Which solvable potential comes closest to a charge with two screening lengths?

In the continuum in three dimensions, H = −½∇² + V(r) in atomic units, with V(r) = −(12e^(−r) + 10e^(−4r))/r. With n radial nodes, bound the levels (n = 1, ℓ = 0), (n = 0, ℓ = 2), (n = 1, ℓ = 1) and (n = 2, ℓ = 0) by pointwise comparison with solvable potentials. Errors, in brackets, are relative to the binding energy.

Bounds are rounded outwards (lower ones down, upper ones up). Errors and the gap come from the printed numbers.

Let U be V plus the centrifugal term. If U − W ≥ c everywhere, min–max puts each level above c plus W's level, and U − W ≤ c puts it below. Each c is proved in interval arithmetic, for rounded parameters. Only some of the forms tried are listed. On each side the last is the best, leaving aside any that barely improves on a simpler one. Errors are measured from the middle of the node count's interval.

For n = 1, ℓ = 0, U = −(12e^(−r) + 10e^(−4r))/r, and a validated node count gives −25.591 < E < −25.590.
- The Eckart form, W = ½[s(s − 1)α²/sinh²(αr) − bα coth(αr)], has the level ½[−b²/(2n + 2s)² − α²(n + s)²] if b > 2α(n + s)². With α = 2.4, s = 0.99 and b = 43.3: W = −0.028512/sinh²(2.4r) − 51.96 coth(2.4r) and U − W ≥ 44.572, tightest at r ≈ 0.032 and 0.33. Adding ½[−(43.3/3.98)² − 4.776²] ≈ −70.586 gives E ≥ −26.02 (1.7%).
- The Coulomb form, W = ½[s(s − 1)/r² − b/r], has the level ½[−b²/(2n + 2s)²]. With s = 1 and b = 39.7: W = −19.85/r and U − W ≤ 27.67, tightest at r ≈ 0.20. Adding ½[−(39.7/4)²] ≈ −49.25 gives E ≤ −21.5 (16%).
- Eckart, with α = 1.8, s = 1 and b = 41.9: W = −37.71 coth(1.8r) and U − W ≤ 37.71, tightest at r ≈ 0.18 and ∞. Adding ½[−(41.9/4)² − 3.6²] ≈ −61.34 gives E ≤ −23.6 (7.8%).
- From above, the search found no gain from moving s away from 1 in the Coulomb form.
The gap is 9.5%. This is how far the two best curves lie from U:
r | 0.037 | 0.19 | 0.29 | 0.43 | 0.61
probability inside r | 2% | 16% | 50% | 85% | 98%
Eckart, below | 0.07 | 0.45 | 0.04 | 0.20 | 1.15
Eckart, above | 16.29 | 0.02 | 0.80 | 1.95 | 2.68

For n = 0, ℓ = 2, U = −(12e^(−r) + 10e^(−4r))/r + 3/r², and a validated node count gives −1.244 < E < −1.243.
- Eckart, with α = 1.4, s = 2.65 and b = 27.2: W = 4.28505/sinh²(1.4r) − 19.04 coth(1.4r) and U − W ≥ 18.706, tightest at r ≈ 0.32. Adding ½[−(27.2/5.3)² − 3.71²] ≈ −20.051 gives E ≥ −1.35 (8.6%).
- Eckart, with α = 1.4, s = 3 and b = 34: W = 5.88/sinh²(1.4r) − 23.8 coth(1.4r) and U − W ≤ 23.944, tightest at r ≈ 0.56 and 3.3. Adding ½[−(34/6)² − 4.2²] ≈ −24.876 gives E ≤ −0.93 (25%).

For n = 1, ℓ = 1, U = −(12e^(−r) + 10e^(−4r))/r + 1/r², and a validated node count gives −2.845 < E < −2.844.
- Eckart, with α = 1.6, s = 1.88 and b = 36.9: W = 2.117632/sinh²(1.6r) − 29.52 coth(1.6r) and U − W ≥ 28.001, tightest at r ≈ 0.85. Adding ½[−(36.9/5.76)² − 4.608²] ≈ −31.137 gives E ≥ −3.14 (10%).
- Eckart, with α = 1.4, s = 2 and b = 36.2: W = 1.96/sinh²(1.4r) − 25.34 coth(1.4r) and U − W ≤ 25.365, tightest at r ≈ 0.42 and 5.3. Adding ½[−(36.2/6)² − 4.2²] ≈ −27.021 gives E ≤ −1.65 (42%).

For n = 2, ℓ = 0, U = −(12e^(−r) + 10e^(−4r))/r, and a validated node count gives −3.665 < E < −3.664.
- Eckart, with α = 1.8, s = 0.98 and b = 42.5: W = −0.031752/sinh²(1.8r) − 38.25 coth(1.8r) and U − W ≥ 35.549, tightest at r ≈ 0.76. Adding ½[−(42.5/5.96)² − 5.364²] ≈ −39.811 gives E ≥ −4.27 (17%).
- Eckart, with α = 1.3, s = 1 and b = 35.3: W = −22.945 coth(1.3r) and U − W ≤ 22.945, tightest at r ≈ 0.45 and ∞. Adding ½[−(35.3/6)² − 3.9²] ≈ −24.912 gives E ≤ −1.96 (47%).

By these comparisons, the step from (n = 2, ℓ = 0) up to (n = 1, ℓ = 1) is between −1.2 and 2.7, which leaves their order open.